The Neumann gap of an undecomino

· · · A · ·
B C D E · ·
F · G H I J
K · · · · ·

With ∂ψ/∂n = 0 on the boundary of these 11 unit squares, the continuum −∇² has λ₁ = 0. Bound λ₂. Where does the comparison with a graph lose?

Bounds are rounded outwards (lower ones down, upper ones up). Widths come from the printed bounds.

Let m be the mean of ψ on a square. Over adjacent pairs, Σ(m − m′)² ≤ ∫|∇ψ|², and the variance within the squares is at most ∫|∇ψ|²/π². Adding the variances between and within them gives 1/λ₂ ≤ 1/a + 1/π², where a is the gap of the squares' graph Laplacian.

Dropping EH leaves a tree. Join every pair of squares by its path. By Cauchy–Schwarz, 11/a is at most the largest total length of the paths through one link.

link | smaller side | sizes | each side's summed distances to it | total length
CD | BCFK | 4, 7 | 6, 13 | 4×7 + 7×6 + 4×13 = 122
DG | GHIJ | 4, 7 | 6, 13 | 4×7 + 7×6 + 4×13 = 122
BC | BFK | 3, 8 | 3, 20 | 3×8 + 8×3 + 3×20 = 108
GH | HIJ | 3, 8 | 3, 20 | 3×8 + 8×3 + 3×20 = 108
BF | FK | 2, 9 | 1, 28 | 2×9 + 9×1 + 2×28 = 83
HI | IJ | 2, 9 | 1, 28 | 2×9 + 9×1 + 2×28 = 83
DE | AE | 2, 9 | 1, 20 | 2×9 + 9×1 + 2×20 = 67
FK | K | 1, 10 | 0, 37 | 10 + 37 = 47
IJ | J | 1, 10 | 0, 37 | 10 + 37 = 47
AE | A | 1, 10 | 0, 29 | 10 + 29 = 39

So a ≥ 11/122 and λ₂ ≥ 0.0893. The full Laplacian has the diagonal (1, 2, 2, 3, 3, 2, 2, 3, 2, 1, 1). With 0.138 taken off it, the pivots are 0.862, 1.86, 1.32, 2.11, 1.23, 0.999, 1.13, 0.221, −2.66, 1.24, 0.00060. Only I's is negative, so a > 0.138 and λ₂ ≥ 0.136. From above, try a bilinear ψ with these corner values:

  ·   ·   ·  −6  −6   ·   ·
 11   8   2  −5  −6   ·   ·
 13  10   0  −5  −8 −12 −13
 16  16  −4  −5  −9 −12 −13
 18  18   ·   ·   ·   ·   ·

Summed from A to K, ∫|∇ψ|² = (4 + 78 + 400 + 226 + 34 + 144 + 94 + 76 + 76 + 6 + 24)/6 = 581/3, ∫ψ² = (1192 + 4008 + 1096 + 256 + 1312 + 6876 + 484 + 1678 + 3820 + 5628 + 10416)/36 = 18383/18 and ∫ψ = −1/2. Without its mean, ψ gives λ₂ ≤ 0.190. On triangles of diameter h, Crouzeix–Raviart elements with Liu's correction, and conforming linear ones, give these lower and upper bounds:

h | edges | lower | upper | width/upper | time
1 | 77 | 0.153 | 0.192 | 20% | 7 ms
1/2 | 286 | 0.162 | 0.178 | 9.0% | 10 ms
1/4 | 1100 | 0.1664 | 0.1724 | 3.5% | 20 ms
1/8 | 4312 | 0.1681 | 0.1705 | 1.4% | 0.1 s (also bounding λ₃ to λ₆)

Test each step on an accurate normalized trial state, of energy 0.1692 (uncertified). Its Σ(m − m′)² is 0.139, which is 82% of that energy. Its means carry 98.7% of the norm, and their Rayleigh quotient on the graph is 0.141, against a ≈ 0.138. The largest jumps in m are 0.21 at CD, 0.18 at BC, 0.12 at BF and 0.11 at DE.